Two-sided Dirac bounds for a quark with scalar confinement

In the continuum in three dimensions (ħ = c = 1, unit mass), the radial Dirac equations are G′ + κG/r = (1 + S + E − V)F and F′ − κF/r = (1 + S − E + V)G, with V = −0.8/√(r² + 1) and S = 0.4√r. Bound the lowest level above −1 for κ = −1, κ = −2 and κ = 1. Errors are relative to E.

Bounds are rounded outwards (lower ones down, upper ones up). Errors come from the printed numbers.

Eliminating F shows that Q = ∫[(G′ + κG/r)²/(1 + S + E − V) + (1 + S − E + V)G²] dr vanishes on an eigenfunction. Its denominator is positive for E > −1, as V ≤ S. Completing the square with any guess y(r) for −F/G gives Q ≥ ∫(1 + y²)(L − E)G² dr, where L = V + ((1 + S)(1 − y²) + y′ − 2κy/r)/(1 + y²). So E ≥ inf L. Since Q falls as E rises, any G with Q < 0 at a trial energy puts a level below it (Talman's minimax). Averages are taken in G². From a simple start, and with coefficients from convex optimization, each step adds the term that does best and can be rounded and proved in interval arithmetic, with near ties going to the shorter formula. A few of the others, picked by rank, are compared with it, using unrounded and uncertified optima. The tables give L at a few radii, the lower bound's error, and the time to round and prove it. Errors are measured from the middle of a validated node count's interval.

Take κ = −1.
1. With y = 0.3, L = V + (0.91(1 + S) + 0.6/r)/1.09 ≥ 1.14, tightest at r ≈ 1.2.
2. Adding r/√(4 + r²) removes 94% of the error. That gain would be 98% as large with r/(2 + r) and 58% with 1/(0.5 + r). With y = 0.06 + 0.382r/√(4 + r²), y′ + 2y/r = 0.12/r + 0.764(6 + r²)/(4 + r²)^(3/2) and L ≥ 1.2582, tightest at r ≈ 0.78 and 2.2.
3. Adding 1/(1 + r) removes 65% of the error. That gain would be 97% as large with r e^(−5r) and 24% with r/√(0.04 + r²). With y = 0.24 + 0.234r/√(4 + r²) − 0.239/(1 + r), y′ + 2y/r = 0.48/r + 0.468(6 + r²)/(4 + r²)^(3/2) − 0.239(2 + r)/(r(1 + r)²) and L ≥ 1.2633, tightest at r ≈ 0.77 and 2.0.
4. Adding r/(0.5 + r) removes 77% of the error. That gain would be 54% as large with r/√(0.25 + r²) and 12% with r e^(−0.5r). With y = 1.1 − 0.05r/√(4 + r²) − 1.0721/(1 + r) − 0.47452r/(0.5 + r), y′ + 2y/r = 2.2/r − 0.1(6 + r²)/(4 + r²)^(3/2) − 1.0721(2 + r)/(r(1 + r)²) − 0.94904(3 + 4r)/(1 + 2r)² and L ≥ 1.26545, tightest at r ≈ 1.2 and 2.3.
A node count gives 1.266074 < E < 1.266075.
step | L(0.3) | L(0.81) | L(1.5) | L(2.3) | L(4) | error | time
1 | 2.09 | 1.19 | 1.17 | 1.26 | 1.45 | 10% | 20 ms
2 | 1.370 | 1.2586 | 1.2622 | 1.2583 | 1.2935 | 0.62% | 80 ms
3 | 1.2862 | 1.2635 | 1.2646 | 1.2641 | 1.2963 | 0.22% | 0.2 s
4 | 1.26565 | 1.26603 | 1.26557 | 1.26546 | 1.27104 | 0.049% | 0.4 s
G = r e^(−0.9r) has ⟨V + S⟩ ≈ 0.03751 and ⟨0.9²/(2.288 + S − V)⟩ ≈ 0.24992, whose sum is below 0.288, so E ≤ 1.288 (1.7%). G = r e^(−1.32√(r² + 2.25)) has ⟨V + S⟩ ≈ 0.0133463 and ⟨(1.32r/√(2.25 + r²))²/(2.26632 + S − V)⟩ ≈ 0.2529657, whose sum is below 0.26632, so E ≤ 1.26632 (0.019%). The Schrödinger equation gives about 1.389, rest mass included, which these bounds exclude even without the node count.

Take κ = −2.
1. With y = 0.3, L = V + (0.91(1 + S) + 1.2/r)/1.09 ≥ 1.499, tightest at r ≈ 2.1.
2. Adding r/(2 + r) removes 97% of the error. That gain would be 97% as large with e^(−0.5r). With y = 0.02 + 0.488r/(2 + r), y′ + 4y/r = 0.08/r + 0.976(5 + 2r)/(2 + r)² and L ≥ 1.5534, tightest at r ≈ 1.3 and 3.1.
3. Adding r/(25 + r²) removes 75% of the error. That gain would be 83% as large with e^(−0.5r). With y = 0.0021 + 0.6r/(2 + r) − 0.5552r/(25 + r²), y′ + 4y/r = 0.0084/r + 1.2(5 + 2r)/(2 + r)² − 0.5552(125 + 3r²)/(25 + r²)² and L ≥ 1.55445, tightest at r ≈ 1.4, 2.8 and 6.2.
A node count gives 1.554807 < E < 1.554808.
step | L(0.8) | L(1.5) | L(2.3) | L(3.4) | L(5) | error | time
1 | 1.885 | 1.534 | 1.501 | 1.549 | 1.645 | 3.6% | 20 ms
2 | 1.5646 | 1.5537 | 1.5543 | 1.5537 | 1.5615 | 0.091% | 0.1 s
3 | 1.56015 | 1.55449 | 1.55455 | 1.55454 | 1.55465 | 0.023% | 0.3 s
G = r² e^(−0.99r) has ⟨V + S⟩ ≈ 0.28742 and ⟨0.99²/(2.567 + S − V)⟩ ≈ 0.27851, whose sum is below 0.567, so E ≤ 1.567 (0.78%). G = r² e^(−1.46√(r² + 6.25)) has ⟨V + S⟩ ≈ 0.2776888 and ⟨(1.46r/√(6.25 + r²))²/(2.55512 + S − V)⟩ ≈ 0.2774273, whose sum is below 0.55512, so E ≤ 1.55512 (0.020%).

Take κ = 1.
1. With y = −0.9/r + 0.3, y′ − 2y/r = 2.7/r² − 0.6/r and L ≥ 1.505, tightest at r ≈ 0.019 and 2.1.
2. Adding 1/(2 + r) removes 97% of the error. That gain would be 97% as large with e^(−0.5r). With y = −0.83/r + 0.52 − 1.071/(2 + r), y′ − 2y/r = 2.49/r² − 1.04/r + 1.071(4 + 3r)/(r(2 + r)²) and L ≥ 1.5522, tightest at r ≈ 0.96 and 2.7.
3. Adding e^(−0.1r) removes 92% of the error. That gain would be 99% as large with r/(10 + r). With y = −0.856/r + 0.586 − 0.7744/(2 + r) − 0.15539e^(−0.1r), y′ − 2y/r = 2.568/r² − 1.172/r + 0.7744(4 + 3r)/(r(2 + r)²) + 0.015539(20 + r)e^(−0.1r)/r and L ≥ 1.55366, tightest at r ≈ 0.68, 1.8 and 3.6.
A node count gives 1.553782 < E < 1.553783.
step | L(0.5) | L(1.3) | L(2.2) | L(3.3) | L(5) | error | time
1 | 1.745 | 1.564 | 1.507 | 1.558 | 1.672 | 3.1% | 60 ms
2 | 1.5655 | 1.5530 | 1.5527 | 1.5532 | 1.5660 | 0.10% | 0.3 s
3 | 1.55456 | 1.55380 | 1.55370 | 1.55367 | 1.55415 | 0.0079% | 0.4 s
G = r² e^(−r) has ⟨V + S⟩ ≈ 0.28179 and ⟨(3/r − 1)²/(2.565 + S − V)⟩ ≈ 0.28293, whose sum is below 0.565, so E ≤ 1.565 (0.72%). G = r² e^(−1.48√(r² + 6.25)) has ⟨V + S⟩ ≈ 0.2725438 and ⟨(3/r − 1.48r/√(6.25 + r²))²/(2.55417 + S − V)⟩ ≈ 0.2816241, whose sum is below 0.55417, so E ≤ 1.55417 (0.025%).

Without the node counts, the best bounds above put E(−2) − E(−1) between 0.2881 and 0.2897, and E(1) − E(−2) between −0.0015 and −0.0002, which fixes the sign of this spin–orbit splitting.